Quantum bond vibrations in a C₁₄H₁₂⁺ skeleton with one four-membered ring and one six-membered ring

In a Su–Schrieffer–Heeger model without Coulomb terms, 13 π electrons in all, each of spin ½, move on 14 carbon atoms, bonded along 1–2–3–4–5–6–7–8–9–10–11–12–5, 3–13–14, 6–9. The one-electron matrix h has −t on each of the 15 bonds, and each t is the coordinate of its own untruncated oscillator, with the potential (t − 1)²/κ and the quantum ω. In units of an unstrained bond's hopping, κ = 0.5 and ω = 0.1. Enclose the ground energy E, counted from the free oscillators' zero-point energy.

Bounds are rounded outwards (lower ones down, upper ones up), and both terms of a bond's energy are rounded so as to lower it. The tables' gaps come from the printed numbers.

At t = 1, det(x + h) = (x − 1)(x + 1)(x¹² − 14x¹⁰ + 69x⁸ − 145x⁶ + 122x⁴ − 26x² + 1). The occupied Hückel levels are −2.426, −1.985, −1.513, −1.264, −1.000, −0.490, −0.222, the last singly, which before rounding give −17.577. A Lewis structure that doubles 1–2, 3–4, 5–12, 6–9, 7–8, 10–11, at t = 1.5, gives E ≤ −6·2.5 = −15.

At any geometry the electrons' energy is at least −tr|X| − μ, with X = h − μ, and tr|X| ≤ tr(A + XA⁻¹X)/2 for every matrix A > 0. That is quadratic in the t's, so H lies above a set of softened harmonic oscillators. For μ = 0 and a diagonal A, each atom adds −A/2. A bond gains −ct², with c the mean of 1/A on its two atoms, and its ground energy is −c/(1 − κc) + (ω/2)(√(1 − κc) − 1).
A = 2, as in McClelland's bound, gives E ≥ −14·1 − 15(0.6667 + 0.0067) = −24.101. Better, take A = 1.4 on the two atoms with one bond, 1.9 on the eight atoms with two bonds and 2.3 on the four atoms with three bonds:
two bonds of type 1–2: c = 165/266, 1 − κc = 367/532, energy −0.8992 − 0.0085
three bonds of type 2–2: c = 10/19, 1 − κc = 14/19, energy −0.7143 − 0.0071
eight bonds of type 2–3: c = 210/437, 1 − κc = 332/437, energy −0.6326 − 0.0065
two bonds of type 3–3: c = 10/23, 1 − κc = 18/23, energy −0.5556 − 0.0058
So E ≥ −(2·1.4 + 8·1.9 + 4·2.3)/2 − 2·0.9077 − 3·0.7214 − 8·0.6391 − 2·0.5614 = −23.8152.

From above, relaxing the bonds to t = 1 + κp, with p the bond order, moves the levels to −3.06, −2.55, −1.95, −1.65, −1.45, −0.73, −0.39, at an elastic cost of 2.806. From the unrounded levels, that determinant gives E ≤ −20.357, and mixing in states with one phonon and one electron–hole pair gives E ≤ −20.400 (30 ms). The tables give upper minus lower bound relative to the upper bound's gain over Hückel, here 2.823. The choice A = |X|, with μ at the Fermi level, makes the inequality exact at one geometry, but here μ lies on the half-filled level, so |X| is singular. The first two rows are worked above, and the last bound is a separate certificate with a full matrix A.
A | E ≥ | gap
a number | −24.101 | 131%
by number of bonds | −23.8152 | 121%
optimized (40 ms) | −20.723 | 11%

The optimized A leaves frequencies of 0.19, 0.59, 0.61, 0.64, 0.66, 0.67, 0.68, 0.72, 0.73, 0.77, 0.84, 0.84, 0.85, 0.87, 0.89 times ω. Against the determinant it loses 0.366, 39% of that in the potential's minimum and 61% in zero-point energy, while the phonon admixture gains 0.043. Uncertified:
bonds | relaxed t | mean t in the lower bound
1–2, 13–14 | 1.45 | 1.45
2–3, 3–13, 6–7 | 1.20 | 1.20
3–4, 7–8, 9–10, 11–12 | 1.36 | 1.35
4–5 | 1.24 | 1.24
5–6 | 1.29 | 1.28
5–12 | 1.27 | 1.27
6–9 | 1.20 | 1.21
8–9 | 1.17 | 1.17
10–11 | 1.28 | 1.29

one change | range of relaxed t | E ≥, optimized A | E ≤ | gap
ω = 0.03 | as above | −20.562 | −20.371 | 6.8%
ω = 0.3 | as above | −21.125 | −20.470 | 23%
ω = 0.5 | as above | −21.476 | −20.527 | 32%
ω = 1 | as above | −22.256 | −20.638 | 53%
κ = 0.1 | 1.04 to 1.09 | −18.243 | −18.139 | 19%
κ = 0.2 | 1.07 to 1.18 | −18.868 | −18.702 | 15%
κ = 0.3 | 1.10 to 1.27 | −19.487 | −19.267 | 13%
κ = 1.2 | 1.35 to 2.11 | −25.111 | −24.405 | 10%
κ = 1.5 | 1.43 to 2.41 | −27.017 | −26.139 | 10%